Ground state of 11 particles with the Yukawa repulsion exp(−2r)/r on a ring torus

11 identical classical particles lie on the torus (ρ − 1.25)² + z² = 1 (ρ is the distance from the z axis). Each of the 55 pairs adds v = exp(−2r)/r, with r the straight-line distance. Enclose the lowest energy E₀ over all configurations.

Bounds are rounded outwards (lower ones down, upper ones up). Gaps come from the printed bounds, and shares of the gap are rounded so that they add up.

The tangent in r² at r = 3.34 gives v ≥ 0.0018197 − 0.00012943r² (rounded outwards). All points lie in a ball of squared radius 5.0625, so Σ_pairs r² ≤ 612.5625, and E₀ ≥ 0.020. A regular 11-gon at ρ = 2.25 has the distances 1.268, 2.433, 3.401, 4.093, 4.454. Unrounded, they give v = 0.06248, 0.003167, 0.0003269, 6.800×10⁻⁵, 3.036×10⁻⁵, so E₀ ≤ 0.727.

The best of 600 numerical descents (point group C2), with its particles grouped by place on the meridian, and with distances and energies from the unrounded positions:
particles | ρ | z | azimuths φ (°) | nearest r | Σv within
2 | 1.27 to 1.39 | 0.99 to 1 | 81 264 | 1.87 to 1.88 | 0.001832
7 | 1.89 to 2.25 | −0.76 to 0.76 | 0 47 105 150 207 255 307 | 1.87 to 1.89 | 0.063922
2 | 1.27 to 1.39 | −1 to −0.99 | 174 351 | 1.87 to 1.88 | 0.001832
Pairs between rows add 0.081281 (1 with 2), 0.006127 (1 with 3), 0.081281 (2 with 3). The total, verified and rounded up, gives E₀ ≤ 0.23628.

Let K(x, x′) = Σ_m K_m(s, s′) cos m(φ − φ′), s being the place on the meridian. If each K_m is a positive semidefinite form in a few functions of s, then Σ_ij K, with i = j included, is a sum of squares. Subtracting it and sharing the one-body terms among the pairs gives E₀ ≥ 55 min [v − 2K(x, x′) + W(x) + W(x′)] with W = −K(x, x)/10. With functions adapted to the trial configuration above, a semidefinite program picks K at sampled positions, and the minimum is then bounded rigorously on small cells that cover all positions. Its dual, the relaxed optimum, is a pair distribution that no configuration need have. The table gives its (uncertified) particle count and mean z in zones cut midway between the rows above. Gaps are relative to 11a|v′(a)| = 0.648, with a = 1.88 the median nearest distance.
functions for m = 0, 1, … | relaxed optimum | lower bound | gap | seconds
3 1 1 | 0.01 at 0.89, 10.98 at −0.01, 0.01 at −0.89 | 0.083 | 24% | 4.8
4 2 2 1 | 2.38 at 0.99, 6.04 at 0.02, 2.58 at −0.98 | 0.1630 | 11% | 4.8
6 4 3 2 2 1 | 1.67 at 0.96, 7.58 at 0.01, 1.75 at −0.96 | 0.2252 | 1.7% | 5.8
9 7 5 4 3 2 2 1 | 2.38 at 0.96, 6.15 at 0.01, 2.47 at −0.96 | 0.23322 | 0.47% | 7.7
12 9 9 7 6 5 4 3 2 2 1 | 1.99 at 0.98, 6.86 at 0.02, 2.15 at −0.98 | 0.23530 | 0.15% | 22

Of the best kernel's gap of 0.00098 (with shares from unrounded values), 38% is the trial's Σ_ij K, led by m = 3 (14%), m = 4 (6%), m = 0 (5%) and m = 9 (5%). Passing from sampled positions to whole cells loses 19%, and the rest is pairs above the minimum.

In all, 0.23530 ≤ E₀ ≤ 0.23628, a gap of 0.15% against the tangent's 33%.